Closed-form bounds for [6]helicene in the Hubbard model

The molecule is C₂₆H₁₆, with the SMILES c1ccc2c(c1)ccc1ccc3ccc4ccc5ccccc5c4c3c12. Its 26 carbons, numbered in that order, have one π orbital each, and the 31 bonds are 1–2–3–4–5–6, 7–8–…–26, 1–6, 4–26, 5–7, 9–26, 12–25, 15–24 and 18–23. The Hamiltonian is H = −t Σ hᵢⱼ + U Σ nᵢ↑nᵢ↓, where hᵢⱼ = Σσ (c†ᵢσ cⱼσ + h.c.) hops along a bond. Here t = 1 and U = 2, so energies are in units of t.

We bracket E₀, the lowest energy of this finite lattice model with 26 π electrons, from the bond graph and its spectrum. Working figures are rounded, while bounds come from interval arithmetic.

Bounds are rounded outwards (lower ones down, upper ones up), and working figures to the nearest. Gaps and percentages come from the printed bounds, and a percentage after “at least” is rounded down.

The graph is bipartite, with the 13 atoms 1, 3, 5, 8, 10, 12, 14, 16, 18, 20, 22, 24 and 26 on one sublattice and 13 on the other, so by Lieb's theorem the ground state has spin 0. Its adjacency matrix A has no zero eigenvalues, and the eigenvalues are ±x, where y = x² solves y¹³ − 31y¹² + 419y¹¹ − … − 441 = 0. So x = 2.580, 2.343, 2.070, 1.819, 1.583, 1.462, 1.353, 1.202, 1.165, 0.861, 0.792, 0.565 and 0.546. Dropping the repulsion gives E₀ ≥ −2Σx ≥ −36.682.

Langer and Mattis's bound splits H − 13 by spin, into two copies of Tσ + 0.5Σsᵢ(nᵢσ − ½), where Tσ is one spin's hopping and sᵢ = 2nᵢ,−σ − 1 = ±1 is conserved. With s the diagonal matrix of those signs, each is at least −½tr√(A² + 0.25 − 0.5(As + sA)). Changing sign on one sublattice reverses only the last term, so by concavity it can be dropped:
E₀ ≥ 13 − tr√(A² + 0.25) ≈ 13 − 2(2.628 + 2.396 + 2.130 + 1.886 + 1.660 + 1.545 + 1.442 + 1.302 + 1.268 + 0.996 + 0.937 + 0.754 + 0.740) = −26.368, and the certified bound is E₀ ≥ −26.368.

Counting closed walks avoids the eigenvalues. From tr A² = 62, Jensen's inequality gives E₀ ≥ 13 − 26√(31/13 + 0.25) ≥ −29.202. The graph has 31 bonds, 46 two-bond paths, 70 three-bond paths, 10 three-armed stars and six 6-cycles, so tr A⁴ = 2×31 + 4×46 = 246 and tr A⁶ = 2×31 + 12×46 + 6×70 + 12×10 + 12×6 = 1226. The Gauss rule with these moments of y = x² has nodes at the roots of 319y² − 2078y + 1937, 1.1272 and 5.3869, with weights 18.3251 and 7.6749. It can only overestimate √(y + 0.25), whose fourth derivative is negative, so E₀ ≥ −26.728, which recovers 87% of the 2.834 that Jensen lost.

From above, the free determinant has double occupancy 1/4 on each atom, so E₀ ≤ 13 − 2Σx ≤ −23.681.

The free determinant Φ can also be mixed with Σ(nᵢ↑ − ½)(nᵢ↓ − ½)Φ. Φ's bond orders pᵢⱼ = (sign A)ᵢⱼ are 0.618 (1–2), 0.710 (1–6), 0.707 (2–3), 0.581 (3–4), 0.535 (4–5), 0.483 (4–26), 0.571 (5–6), 0.517 (5–7), 0.763 (7–8), 0.520 (8–9), 0.532 (9–10), 0.565 (9–26), 0.750 (10–11), 0.533 (11–12), 0.550 (12–25) and 0.510 (24–25) up to symmetry. Before rounding, they have Σp⁴ = 4.467 over all pairs and Σp³ = 6.879 over bonds. By Wick's theorem the new state has norm² v = (26 + 2×4.467)/16 = 2.183, and lies (36.682 + 2×6.879)/(4v) = 5.776 above Φ. This two-state mixture has about −23.682 + 2.888 − √(2.888² + 4v), and gives E₀ ≤ −24.925.

With the two-state mixture, −26.368 ≤ E₀ ≤ −24.925, a gap of 5.8% of that state's binding energy from separate atoms. A matrix-product state of bond dimension 200 reaches −25.323, so at least 27% of that gap is on the upper side. Redoing the closed-form constructions at other U gives:

U | E₀ ≥ | ≤ free determinant | ≤ two-state mixture | gap to the best of these
0.25 | −35.102 | −35.056 | −35.079 | 0.066%
0.5 | −33.612 | −33.431 | −33.524 | 0.26%
1 | −30.892 | −30.181 | −30.537 | 1.2%
3 | −22.819 | −17.181 | −19.584 | 17%
4 | −19.994 | −10.681 | −14.371 | 39%